Building a superpotential for an algebraic well, one function at a time

In the continuum in three dimensions, H = −∇² + V(r) (ħ = 1, mass ½), with V(r) = −50/(1 + r⁴). Bound the lowest level E with ℓ = 0 and with ℓ = 1 by factorizing H. Errors are relative to the binding energy.

Bounds are rounded outwards (lower ones down, upper ones up). Errors come from the printed numbers, unless stated otherwise.

For ℓ = 0 and any φ(r), let A = d/dr − 1/r + φ. On reduced radial functions H = A†A + L, where L = V + φ′ + 2φ/r − φ², so E ≥ inf L (Barta), as A†A ≥ 0. If the solution of Au = 0 has a finite norm and energy, it gives the upper bound ⟨L⟩. Maximizing inf L is a convex problem. Of 27 candidate terms, each step adds the one that does best and can be rounded and proved in interval arithmetic, with near ties going to the shorter formula. A few of the others, picked by rank, are compared with it, using unrounded and uncertified optima. The tables give each step's bounds, L at a few radii, and the time to round and prove the lower bound. Errors are measured from the middle of the node count's interval.

1. Alone, r/(4 + r²) leaves an error of 4.7%. Using r e^(−0.25r²) instead would make it about the same, and using r e^(−0.5r) instead would make it 1.4 times as large. With φ = 21r/(4 + r²), L = 63/(4 + r²) − 50/(1 + r⁴) − 483r²/(4 + r²)² ≥ −39.1, tightest at r ≈ 0.55. Here u = r (4 + r²)^(−21/2).
2. Adding r/√(0.25 + r²) removes 72% of the error. That gain would be 97% as large with r e^(−4r²), under 1% with 1/√r and under 1% with a constant. With φ = 34.6r/(4 + r²) − 2.3r/√(0.25 + r²), L = −6.9/√(0.25 + r²) − 5.29r²/(0.25 + r²) + 103.8/(4 + r²) + 2.3r²/(0.25 + r²)^(3/2) + 159.16r²/((4 + r²)√(0.25 + r²)) − 50/(1 + r⁴) − 1266.36r²/(4 + r²)² ≥ −37.85, tightest at r ≈ 0, 0.59 and 1.9.
3. Adding r e^(−2r) removes 49% of the error. That gain would be 60% as large with r e^(−25r²), 50% with 1/(2 + r) and 40% with 1/r. With φ = 48r/(4 + r²) − 6.1r/√(0.25 + r²) + 5.9r e^(−2r), φ′ = −48(2 + r)(r − 2)/(4 + r²)² − 12.2/(1 + 4r²)^(3/2) + 5.9(1 − 2r)e^(−2r) and L ≥ −37.61, tightest at r ≈ 0.27 and 0.56.

A validated node count gives −37.360 < E < −37.359.
step | lower | error | upper | error | L(0.09) | L(0.29) | L(0.49) | L(0.72) | L(1) | time
1 | −39.1 | 4.7% | −37.23 | 0.35% | −34.5 | −36.7 | −38.9 | −37.7 | −31.7 | 10 ms
2 | −37.85 | 1.3% | u ∉ L² | – | −37.71 | −37.22 | −37.67 | −37.43 | −35.18 | 50 ms
3 | −37.61 | 0.67% | u ∉ L² | – | −36.06 | −37.59 | −37.58 | −37.26 | −35.67 | 90 ms

Refitting without one term multiplies the final unrounded error by 9.5 (r/(4 + r²)), 4.2 (r/√(0.25 + r²)) and 2.0 (r e^(−2r)).

For ℓ = 1, L = V + φ′ + 4φ/r − φ².

1. Alone, r/(4 + r²) leaves an error of 5.6%. Using r e^(−0.25r²) instead would make it 1.1 times as large, and using r e^(−0.5r) instead would make it 1.5 times as large. With φ = 24r/(4 + r²), L = 120/(4 + r²) − 50/(1 + r⁴) − 624r²/(4 + r²)² ≥ −28.8, tightest at r ≈ 0.67. Here u = r² (4 + r²)⁻¹².
2. Adding r e^(−4r²) removes 59% of the error. That gain would be 60% as large with r e^(−0.5r). With φ = 24.3r/(4 + r²) − 1.6r e^(−4r²), L = 121.5/(4 + r²) − 50/(1 + r⁴) − 639.09r²/(4 + r²)² − 8e^(−4r²) + 12.8r²e^(−4r²) + 77.76r²e^(−4r²)/(4 + r²) − 2.56r²e^(−8r²) ≥ −27.91, tightest at r ≈ 0.66 and 2.2. Here u = r² (4 + r²)^(−12.15) exp(−0.2e^(−4r²)).
3. Adding e^(−r) removes 51% of the error. That gain would be 99.9% as large with 1/(1 + r). With φ = 23.8r/(4 + r²) − 3.7r e^(−4r²) + 0.72e^(−r), L = 119/(4 + r²) + 2.88e^(−r)/r − 0.72e^(−r) − 50/(1 + r⁴) − 614.04r²/(4 + r²)² − 34.272r e^(−r)/(4 + r²) − 0.5184e^(−2r) − 18.5e^(−4r²) + 29.6r²e^(−4r²) + 176.12r²e^(−4r²)/(4 + r²) + 5.328r e^(−r(1 + 4r)) − 13.69r²e^(−8r²) ≥ −27.59, tightest at r ≈ 0.34 and 0.74.

A validated node count gives −27.27891 < E < −27.27890.
step | lower | error | upper | error | L(0.2) | L(0.44) | L(0.65) | L(0.88) | L(1) | time
1 | −28.8 | 5.6% | −27.227 | 0.19% | −21.7 | −26.4 | −28.8 | −27.3 | −26.0 | 20 ms
2 | −27.91 | 2.3% | −27.260 | 0.069% | −27.21 | −27.25 | −27.90 | −26.87 | −25.89 | 50 ms
3 | −27.59 | 1.1% | −27.2738 | 0.019% | −25.43 | −27.36 | −27.48 | −27.29 | −26.68 | 80 ms

At step 3 the dual optimum (uncertified), the lowest-energy distribution that these terms can't rule out, puts probabilities 0.228, 0.754 and 0.018 at r ≈ 0.334, 0.739 and 2.11. Its ⟨r⟩ ≈ 0.671 and ⟨V⟩ ≈ −40.3 compare with the true 0.662 and −40.2.

These factorizations alone put the excitation energy between 9.64 and 10.34.